An exciton moving across a magnetic field

An electron and a hole with mass ratio m_h/m_e = 1 have pseudomomentum K = 0.5 across a field B = 1, which puts their guiding centres K/B = 0.5 apart. In units with reduced mass and Coulomb coupling 1, their relative motion has H = ½p² + 0.125(x − 0.5)² + 0.125y² − 1/r. Enclose E, the lowest level with even parity under y → −y and odd parity under z → −z, in the 3D continuum.

Bounds, including intermediate ones, are rounded outwards (lower ones down, upper ones up). Gaps and percentages come from the printed numbers.

Expanded, H = H₀ − 1/r with H₀ = ½p² + 0.125ρ² − 0.125x + 0.03125, where ρ² = x² + y². Its normal modes have Ω = 0.5 along x; Ω = 0.5 along y, and motion along z is free. So its spectrum in the sector starts at E₀ = 0.5.

Dropping the harmonic terms leaves the Coulomb level n = 2, so E ≥ −1/8. Giving 0.285p² to the attraction puts its level n = 2 at −0.125/0.57. Then H₀ − 0.285p² starts at 0.5·√0.43 ≥ 0.3278. Together, E ≥ 0.1085. From above, the trial function r e^(−λr) with nℓ, abs(m) = 2p, 0 has ⟨H⟩ = 0.5λ² − 0.5λ + 0.03125 + 0.375/λ², and λ = 1.1 gives E ≤ 0.3962.

To prove E ≥ ε, show that H − ε has no negative eigenvalue. For a share t of the kinetic energy, write H − ε = [t(p² + λ²)/2 − 1/r] + W. The bracket is diagonal in the Sturmians, which are Coulomb functions with the common exponent λ and ⟨1/r⟩ = 1. Its entries are tλn − 1, with n = radial nodes + ℓ + 1, so only the first few are negative. If W ≥ 0, then W ≥ WP(PWP)⁻¹PW for any projector P (Aronszajn), and with P on a few Sturmians that leaves a finite matrix. For one function φ, with w = ⟨s, Wφ⟩ on each Sturmian s, the determinant changes sign, so that one negative eigenvalue is lifted, if ⟨φ, Wφ⟩ + Σw²/(tλn − 1) < 0. Sturmians left out of a table have w = 0.

Take t = 0.33, λ = 1.2 and ε = 0.161. Then H₀ − 0.165p² starts at 0.5·√0.67 ≥ 0.40926. That is at least ε + tλ²/2 = 0.3986, so W ≥ 0. For the single Sturmian φ with nℓ, abs(m) = 2p, 0,
  Wφ = [1.608/r − 0.84975 + 0.125ρ² − 0.125x]φ.
The table has each operator's element between s and φ at λ = 1. By scaling, w is their sum with the weights −0.84975/1.2 ≈ −0.70813, 0.125/1.2³ ≈ 0.072338 and −0.125/1.2² ≈ −0.086806, plus 1.608 for s = φ.
s (nℓ, abs(m)) | overlap | ρ² | x | w | tλn − 1 | w²/(tλn − 1)
2p, 0 | 2 | 6 | 0 | 0.6258 | −0.208 | −1.883
3p, 0 | −1 | −9 | 0 | 0.05709 | 0.188 | 0.01734
3d, 1 | 0 | 0 | −3 | 0.2604 | 0.188 | 0.3607
4p, 0 | 0 | 9√10/5 | 0 | 0.4118 | 0.584 | 0.2904
4d, 1 | 0 | 0 | √6/2 | −0.1063 | 0.584 | 0.01935
4f, 0 | 0 | −12√10/5 | 0 | −0.5490 | 0.584 | 0.5161
5p, 0 | 0 | −3√5/5 | 0 | −0.09705 | 0.98 | 0.009611
5f, 0 | 0 | 6√5/5 | 0 | 0.1941 | 0.98 | 0.03844
The last column and ⟨φ, Wφ⟩ = 0.6258 add up to −0.0053 < 0. That lifts the bracket's only negative entry, so E ≥ 0.161.

Now P takes all Sturmians with n ≤ N. The upper bound is Rayleigh–Ritz's in the same shells, with its own λ, and both are checked in interval arithmetic.
N | functions | λ | t | lower | upper | gap/binding | seconds, given λ
2 | 1 | 1.2 | 0.33 | 0.161 | 0.40 | 0.94 | 0.02
3 | 3 | 1 | 0.39 | 0.190 | 0.343 | 0.60 | 0.01
4 | 7 | 1.2 | 0.29 | 0.206 | 0.279 | 0.29 | 0.02
6 | 22 | 1.5 | 0.19 | 0.232 | 0.2549 | 0.090 | 0.02
8 | 50 | 1.5 | 0.186 | 0.2417 | 0.2483 | 0.026 | 0.04
11 | 125 | 1.5 | 0.18 | 0.24511 | 0.24646 | 0.0053 | 0.07
15 | 308 | 2 | 0.11 | 0.24593 | 0.246074 | 5.7e-4 | 0.3
18 | 525 | 2 | 0.11 | 0.246023 | 0.246048 | 9.8e-5 | 1
The binding energy obeys 0.253952 ≤ E₀ − E ≤ 0.253977, and relative gaps use its lower end. The earlier lower bounds fall short of the best upper one by 146% (free atom), 54% (shared kinetic energy) and 33% (one-function projection).

Keeping only the lowest angular momenta, at N = 15 and the same λ, with t searched afresh:
max ℓ | its weight in ψ at N = 18 (uncertified) | lower | upper
1 | 0.8125 | 0.11 | 0.36
2 | 0.0327 | 0.167 | 0.329
3 | 0.1203 | 0.211 | 0.272
4 | 0.0084 | 0.223 | 0.265
5 | 0.0193 | 0.235 | 0.2529

The best Ritz function's moments (uncertified), with the first trial's in brackets, are ⟨1/r⟩ ≈ 0.403 (0.550), ⟨x²⟩ ≈ 1.07 (1.24), ⟨y²⟩ ≈ 0.899 (1.24), ⟨z²⟩ ≈ 8.98 (3.72) and ⟨x⟩ ≈ 0.405 (0).

Other levels, bounded the same way:
sector | level | lower | upper | level − E ≥ | ≤
even in y, even in z | 1 | −0.30934 | −0.30931 | −0.55539 | −0.55533
odd in y, even in z | 1 | 0.55332 | 0.55333 | 0.30727 | 0.30731
odd in y, odd in z | 1 | 0.7957 | 0.7970 | 0.5496 | 0.5510

The sector's lowest level of H + gx is concave in g, and its slope is the mean ⟨x⟩. So the chords between lower bounds at ±g and E ≤ 0.246048 enclose that mean.
g | lower at g | lower at −g | mean ≥ | ≤
0.04 | 0.259611 | 0.227130 | 0.33 | 0.48
0.004 | 0.247619 | 0.244375 | 0.392 | 0.419
0.0004 | 0.246185 | 0.245861 | 0.34 | 0.47
The exciton's velocity is dE/dK = 0.25·(0.5 − ⟨x⟩), so 0.0202 ≤ dE/dK ≤ 0.0270, against 0.125 without the field.